Weighted clusters for a Kitaev–Γ-type model on the square-hexagon-dodecagon lattice, K = (−1, −1, −1), Γ = 0.2

Spins 1/2 with Pauli matrices σ = (X, Y, Z) sit on the infinite square-hexagon-dodecagon lattice (4.6.12). Its 2D cell has twelve sites (A1 to A12), and A11(−1,0) is A11 shifted by (−1,0) cells. Each cell's 18 bonds form three symmetry classes:
class 1, K₁ = −1: x-bonds A1–A2, A3–A5, A6–A7; y-bonds A4–A9, A8–A12, A10–A11 (making dimers)
class 2, K₂ = −1: z-bonds A1–A12, A2–A8, A3–A4, A5–A9, A6–A11, A7–A10 (making dimers)
class 3, K₃ = −1: x-bonds A4–A11(−1,0), A8–A9(0,1), A10–A12(1,−1); y-bonds A1–A3, A2–A6, A5–A7 (making dimers)
H = Σ K σᵞᵢσᵞⱼ + Γ Σ (σᵅᵢσᵝⱼ + σᵝᵢσᵅⱼ) counts each bond once, with Γ = 0.2. Here γ is the bond's own axis, and α and β are the other two. Bound the ground-state energy per site, e.

Bounds are rounded outwards (lower ones down, upper ones up). Gaps and percentages come from the printed numbers.

Let k₁, k₂, k₃ be the means of ⟨σᵞσᵞ⟩ over each class and g₁, g₂, g₃ those of ⟨σᵅσᵝ + σᵝσᵅ⟩ over each class. Then e = −0.5 k₁ − 0.5 k₂ − 0.5 k₃ + 0.1 g₁ + 0.1 g₂ + 0.1 g₃. A symmetry that permutes the bonds' axes permutes X, Y and Z with them, by a rotation that includes time reversal if the permutation is odd. One bond is diagonal in Bell states, with levels 1, 1, −1.4, −0.6. Term by term, e ≥ −(3/2) × 1.4 = −2.1000.

Any state bounds e from above. These repeat a unit along the given cell vectors, perhaps with commuting or disjoint gates on top, so that interval arithmetic can evaluate them on the infinite lattice.
optimized unit | repeated by | e ≤
twelve unentangled spins | (1,0) (0,1) | −0.6618
twelve spins with 18 commuting gates exp(−iθSᶻSᶻ), one a bond, in local axes | (1,0) (0,1) | −0.9230
one 12-site cluster | (1,0) (0,1) | −0.9381
two 12-site clusters joined by four 4-site gates | (1,0) (1,−2) | −0.9754

For Anderson's cluster bound, spread one cell's total couplings, −6 for k₁, −6 for k₂, −6 for k₃, 1.2 for g₁, 1.2 for g₂ and 1.2 for g₃, over the matching terms in a cluster, to make an operator W. Averaged over its symmetry copies, ⟨W⟩ = 12e in the ground state, so e ≥ λ/12 for its lowest eigenvalue λ. The weights can be tuned, and other terms added with weights that cancel over equivalent places, since neither changes that average. These are four of 28 clusters tried with tuned weights, each the best trade-off of bound and simplicity in its size range, except III, picked as a weaker contrast:
I, a class-1 bond with its four neighbours: A1, A2, A8, A12, A3, A6
II, A1 with its three neighbours and four further sites: A1, A2, A3, A12, A8, A6, A5, A10(−1,1)
III, a square with its four neighbours: A1, A2, A8, A12, A3, A6, A9(0,1), A10(−1,1)
IV, a class-3 bond with its four neighbours and four further sites: A4, A11(−1,0), A9, A10(−1,0), A3, A6(−1,0), A5, A7(−1,0), A1, A2(−1,0)

The table has certified lower bounds on e, with the number of free weights in brackets. The gap is from a row's best bound to the best trial state's energy, relative to that energy's magnitude, 0.9754.
cluster | sites | bonds by class | equal weights | tuned weights | added pair terms | gap | seconds
I | 6 | 2+2+2 | −1.2253 | −1.1215 (2) | −1.1203 (16) | 15% | 0.2
II | 8 | 3+2+3 | −1.1782 | −1.0963 (10) | −1.0807 (161) | 11% | 15
III | 8 | 2+2+4 | −1.1016 | none free | −1.1007 (3) | 13% | 0.2
IV | 10 | 4+4+3 | −1.2142 | −1.0831 (6) | not run | 11% | 2
On II, tuned weights close 40% of the gap from −1.1782 and added pair terms 7.7%.

Number the sites of IV from 1 to 10. Each row's terms share its weight evenly.
for | terms | equal weight | mean in a ground state of that W | tuned weight
k₁ | 1–3, 2–4 | −3 | 0.430 | −4.25
k₁ | 5–7, 6–8 | −3 | 0.391 | −1.75
k₂ | 1–5, 2–6 | −3 | 0.301 | −4.93
k₂ | 3–7, 4–8 | −3 | 0.840 | −1.07
k₃ | 1–2 | −2 | 0.738 | −3.9
k₃ | 5–9, 6–10 | −4 | 0.858 | −2.1
g₁ | 1–3, 2–4 | 0.6 | −0.376 | 0.75
g₁ | 5–7, 6–8 | 0.6 | −0.298 | 0.45
g₂ | 1–5, 2–6 | 0.6 | −0.493 | 1.26
g₂ | 3–7, 4–8 | 0.6 | −1.734 | −0.06
g₃ | 1–2 | 0.4 | −1.534 | 1.05
g₃ | 5–9, 6–10 | 0.8 | −1.772 | 0.15
Equal weights let k₂ be 0.301 on 1–5 but 0.840 on the equivalent 3–7. Tuning gives these two terms the weights −2.5 and −0.54, and both means become 0.486 in a mixture of the tuned W's lowest states. With these rounded weights, interval Cholesky factorization proves W ≥ −12.9982, so e ≥ −1.0832. The table's −1.0831 comes from a separate certificate, with the weights tuned to seven decimals.

The best lower bound is the table's entry for II with added pair terms, whose certificate isn't printed. So −1.0807 ≤ e ≤ −0.9754, which is 0.3136 to 0.4189 below the unentangled state's −0.6618. Diagonalizing 12 sites with periods (1,0) (0,1) gives an uncertified −1.0144.
uncertified mean | optimum of cluster II | best trial state | difference × coefficient in e
k₁ | 0.4848 | 0.5535 | −0.0344
k₂ | 0.5768 | 0.5310 | 0.0229
k₃ | 0.5754 | 0.4076 | 0.0839
g₁ | −0.3227 | −0.4157 | −0.0093
g₂ | −1.1670 | −1.0216 | 0.0145
g₃ | −1.1311 | −0.8564 | 0.0275
The last column adds up to 0.1051, which differs from cluster II's gap of 0.1053 owing to rounding.

Retuning cluster II, without added terms, at other values of Γ gives these bounds, beside some of its uncertified means:
Γ | e ≥ | g₁ | g₂ | g₃
−0.4 | −1.4476 | 1.03 | 1.13 | 0.96
−0.2 | −1.1387 | 1.00 | 1.14 | 0.92
0 | −0.8546 | 0.001 | 0.18 | −0.001
0.4 | −1.3751 | −0.54 | −1.01 | −1.31
0.6 | −1.6641 | −0.60 | −1.00 | −1.32
1 | −2.2568 | −0.68 | −0.99 | −1.32
Used as a trial state at another Γ, the original ground state has energy e + (0.5 g₁ + 0.5 g₂ + 0.5 g₃)(Γ − 0.2), which can't be below that row's bound. Since e ≤ −0.9754, Γ = 1 gives 0.5 g₁ + 0.5 g₂ + 0.5 g₃ ≥ (−2.2568 + 0.9754)/0.8 ≥ −1.602 and Γ = 0 gives 0.5 g₁ + 0.5 g₂ + 0.5 g₃ ≤ (−0.8546 + 0.9754)/(−0.2) ≤ −0.604.